Quantum Max Cut on a tree with 14 vertices

On 14 qubits, hᵢⱼ = (1 − SWAPᵢⱼ)/2 projects on a singlet. Bound the top eigenvalue λ of Σ hᵢⱼ over the 13 edges 1–2, 2–3, 3–4, 3–14, 4–5, 6–7, 7–8, 7–11, 8–9, 10–11, 11–12, 12–13, 13–14.

Bounds are rounded outwards (lower ones down, upper ones up). Percentages come from the printed bounds, and the share of λ that the matching achieves is rounded down.

Any state's score bounds λ from below. A maximum cut, {1,3,5,6,8,11,13} | {2,4,7,9,10,12,14}, takes every edge, and scores 13/2 as a product state. Singlets on the matching 1–2, 3–14, 4–5, 6–7, 8–9, 10–11, 12–13 leave 1/4 on the other edges, and score 7 + 6/4 = 8.5.

From above, a star of d edges has Σh ≤ (d+1)/2, so the positive parts of 2⟨h⟩ − 1 form a fractional matching. Its dual, yᵢ + yⱼ ≥ 1 with y = 1 on {1,3,4,7,8,11,13} (0 elsewhere), gives λ ≤ (13 + 7)/2 = 10.

Squares of Hermitian operators are nonnegative, and expand by h² = h and {hᵢⱼ, hᵢₖ} = (hᵢⱼ + hᵢₖ − hⱼₖ)/2. Images are under (1 5)(2 4).
  (7 − 6h₁,₂ − 3h₂,₃)² = 49 − 39h₁,₂ − 24h₂,₃ − 9h₁,₃, weight 8, 2 images
  (5 − 2(h₂,₃ + h₃,₄) − 3h₃,₁₄)² = 25 − 11(h₂,₃ + h₃,₄) − 15h₃,₁₄ − 2h₂,₄ − 3(h₂,₁₄ + h₄,₁₄), weight 11
  (4 − 3h₆,₇ − (h₇,₈ + h₇,₁₁))² = 16 − 12h₆,₇ − 5(h₇,₈ + h₇,₁₁) − 1.5(h₆,₈ + h₆,₁₁) − 0.5h₈,₁₁, weight 26
  (5 − 2h₇,₈ − 4h₈,₉)² = 25 − 12h₇,₈ − 20h₈,₉ − 4h₇,₉, weight 15
  (6 − 2h₇,₁₁ − 4h₁₀,₁₁ − 3h₁₁,₁₂)² = 36 − 13h₇,₁₁ − 22h₁₀,₁₁ − 18h₁₁,₁₂ − 4h₇,₁₀ − 3h₇,₁₂ − 6h₁₀,₁₂, weight 14
  (5 − 3h₁₁,₁₂ − 4h₁₂,₁₃)² = 25 − 15h₁₁,₁₂ − 18h₁₂,₁₃ − 6h₁₁,₁₃, weight 4
  (5 − 4h₁₂,₁₃ − 3h₁₃,₁₄)² = 25 − 18h₁₂,₁₃ − 15h₁₃,₁₄ − 6h₁₂,₁₄, weight 13
  (4 − 3h₃,₁₄ − 2h₁₃,₁₄)² = 16 − 12h₃,₁₄ − 9h₁₃,₁₄ − 3h₃,₁₃, weight 12
The weighted sum is ≥ 0, with constant 2×8×49 + 11×25 + 26×16 + 15×25 + 14×36 + 4×25 + 13×25 + 12×16 = 2971. Dropping non-edges, each coefficient of −h should reach 312:
  1–2, 4–5: 8×39 = 312
  2–3, 3–4: 8×24 + 11×11 = 313
  3–14: 11×15 + 12×12 = 309, short by 3
  6–7: 26×12 = 312
  7–8: 26×5 + 15×12 = 310, short by 2
  7–11: 26×5 + 14×13 = 312
  8–9: 15×20 = 300, short by 12
  10–11: 14×22 = 308, short by 4
  11–12: 14×18 + 4×15 = 312
  12–13: 4×18 + 13×18 = 306, short by 6
  13–14: 13×15 + 12×9 = 303, short by 9
Since h ≤ 1, λ ≤ (2971 + 36)/312 < 9.6379.

Diagonalization certifies 9.2125 ≤ λ ≤ 9.2126. Measured from the lower end, the stars are 8.5% off and these squares 4.6%. At level k of a hierarchy, a semidefinite program finds the best sum of squares of degree-k polynomials in Paulis or swaps:
  Pauli level 1 (69 moments): λ ≤ 13.0001, 41% off
  swap level 1 (1932 moments, 2 s): λ ≤ 9.2590, 0.50% off
  Pauli level 2 (1932 moments, 3 s): λ ≤ 9.2165, 0.043% off

Uncertified ⟨h⟩ at swap level 1 (in brackets, the top eigenstate), for one edge of each symmetry class: 0.91 (0.92) on 1–2, 0.53 (0.51) on 2–3, 0.79 (0.78) on 3–14, 0.88 (0.89) on 6–7, 0.49 (0.49) on 7–8, 0.48 (0.47) on 7–11, 0.93 (0.94) on 8–9, 0.83 (0.86) on 10–11, 0.56 (0.52) on 11–12, 0.82 (0.83) on 12–13, 0.61 (0.58) on 13–14. The relaxation puts 7.505 on the 21 pairs within {6…12}, where a total spin ≥ 1/2 allows (7 − 1)(7 + 3)/8 = 7.5. That constraint alone gains almost nothing.

By the printed squares alone, the matching achieves 8.5/9.6379 ≥ 88.1% of λ.